Gap of the AKLT model on a decorated square lattice

Put a spin 2 on each vertex of degree 4 of the square lattice (the hubs), and 1 spin 1 along each edge. H sums, over neighbouring pairs, the projector on their highest total spin. Its unique ground state Ω has one spin-½ singlet on each bond. Bound the gap Δ on all large tori.

All bounds and ranges are rounded outwards (lower limits down, upper ones up).

A star is a hub with ℓ sites on each leg. Its zero-energy states are labelled by a free spin ½ at the end of each leg. Their Gram matrix is the hub's symmetrizer, with each site multiplying its leg's σᶻ by −1/3 and σˣ, σʸ by −1/3. Normalized to mean 1, it has the eigenvalues
ℓ = 1: 64/81 (×2), 224/243 (×9), 496/405 (×5)

Neighbouring stars share 2ℓ − 1 sites. Let δ be the cosine of the least nonzero angle between their zero-energy spaces, which such Gram matrices determine. The projectors P on the stars' excited states obey {P,P′} ≥ −δ(P + P′), and other pairs commute. So ΣP has a gap of at least 1 − 4δ:
ℓ | shared sites b | (1/3)ᵇ, for comparison | δ ≤ | 1 − 4δ ≥ | seconds
1 | 1 | 0.333 | 0.524 | −1.096 | 0.1

Upper bound. Act on Ω with Σ(−1)ⁱuᵢOᵢ over the spins 1 of one edge, which by symmetry gives a state orthogonal to it. On that edge and its two hubs, Ω is an unknown mixture within 16 zero-energy states, so the trial energy lies between the extreme eigenvalues of a problem of that size:
O | u | trial energy
Sᶻ | 1 | 0.203 to 0.934
S⁺ | 1 | 0.207 to 0.934

So Δ ≤ 0.934, and these stars overlap too little to prove a gap.